A one-dimensional cluster ABC with contact forces

The real line holds one particle A of mass 1, one particle B of mass 2 and one particle C of mass 3. H = Σpᵢ²/2mᵢ + Σgᵢⱼδ(xᵢ − xⱼ) over three pairs (ħ = 1), where g(AB) = −1, g(AC) = −2 and g(BC) = −1. Is ABC stable, and where is the bottom E of its spectrum?

Decimal bounds, including those on the margin of stability, are rounded outwards (lower ones down, upper ones up). Percentages come from the printed bounds.

A pair of reduced mass μ has the cusp exp(−κ|x|), with κ = −μg: κ(AB) = 1 × 2/3 = 2/3, κ(AC) = 2 × 3/4 = 3/2 and κ(BC) = 1 × 6/5 = 6/5. So AB is bound at −½ × 2/3 × 1 = −1/3, AC is bound at −½ × 3/2 × 2 = −3/2 and BC is bound at −½ × 6/5 × 1 = −3/5.

Hall–Post: the internal kinetic energy is the sum of the pairs' relative ones with weights (mᵢ + mⱼ)/6, and each weight divides that pair's energy. That gives E ≥ −(1/3)/(1/2) − (3/2)/(2/3) − (3/5)/(5/6) = −1091/300 ≥ −3.6367.

Barta: E is at least the least Hψ/ψ of any positive ψ. The product ψ of the three cusps cancels every δ, and decays in each gap at the rate a = Σκ of the pairs spanning it. With vᵢ = −∂ᵢ ln ψ/mᵢ, the three orderings up to reflection have
ordering | a | v | Hψ/ψ = −Σ½mv² | probability
ABC | 13/6, 27/10 | −13/6, −4/15, 9/10 | −169/72 − 16/225 − 243/200 = −109/30 | 28/101
ACB | 13/6, 28/15 | −13/6, 1/10, 14/15 | −169/72 − 3/200 − 196/225 = −97/30 | 81/202
BAC | 28/15, 27/10 | −14/15, −5/6, 9/10 | −196/225 − 25/72 − 243/200 = −73/30 | 65/202
The least value, in ABC, proves E ≥ −109/30 ≥ −3.6334. The probabilities go as 1/Πa, and averaging gives E ≤ −9353/3030 ≤ −3.0867.

The v need not be a gradient. Squaring ∂ᵢ + mᵢvᵢ proves E ≥ −max Σ½mv² whenever the separation speeds of two neighbours, before and after their exchange, add up to at least −2g: 2 for AB, 4 for AC and 2 for BC. The optimum rounds to this, with v reversed and negated in mirror images.
ordering | v | Σ½mv²
ABC | −1.99, −0.26, 0.84 | 3.10605
ACB | −2.09, 0.06, 0.96 | 3.11105
BAC | −1.1, −0.83, 1.02 | 3.11505
In ACB, for instance, AC has 2.15 + 1.85 = 4 with CAB and CB has 0.9 + 1.1 = 2 with ABC. Hence E ≥ −3.11505.

For an upper bound, let the rate in a gap depend freely on the two groups that it separates: a = 2.1 for A–BC, 2 for B–AC and 2.8 for C–AB.
ordering | probability | v | Σ½mv² | contacts Σga
ABC | 0.2899 | −2.1, −0.35, 14/15 | 3.634 | −2.1 − 2.8 = −4.9
ACB | 0.4058 | −2.1, 1/30, 1 | 3.207 | −4.2 − 2 = −6.2
BAC | 0.3043 | −1, −0.8, 14/15 | 2.627 | −2 − 5.6 = −7.6
The unrounded entries give E ≤ −3.0952, and sums of 3, 8 and 24 such functions give −3.0977, −3.1001 and −3.1005 (0.31 s).

Against E ≤ −3.1005, relative gaps are 17% for Hall–Post, 17% for Barta and 0.33% for the unrounded v, whose bound is −3.1106 (7 ms). Uncertified, the optimum's multipliers (and the trial state) give probability 0.408 (0.405) to ACB, 0.281 (0.298) to BAC and 0.311 (0.297) to ABC, while ⟨δ⟩ is 1.24 (1.22) for AB, 1.71 (1.70) for AC and 1.56 (1.59) for BC.

Thresholds are −3/2 for B + AC, −3/5 for A + BC and −1/3 for C + AB. So ABC is stable, by at least 1.6005 and at most 1.6106, against B + AC.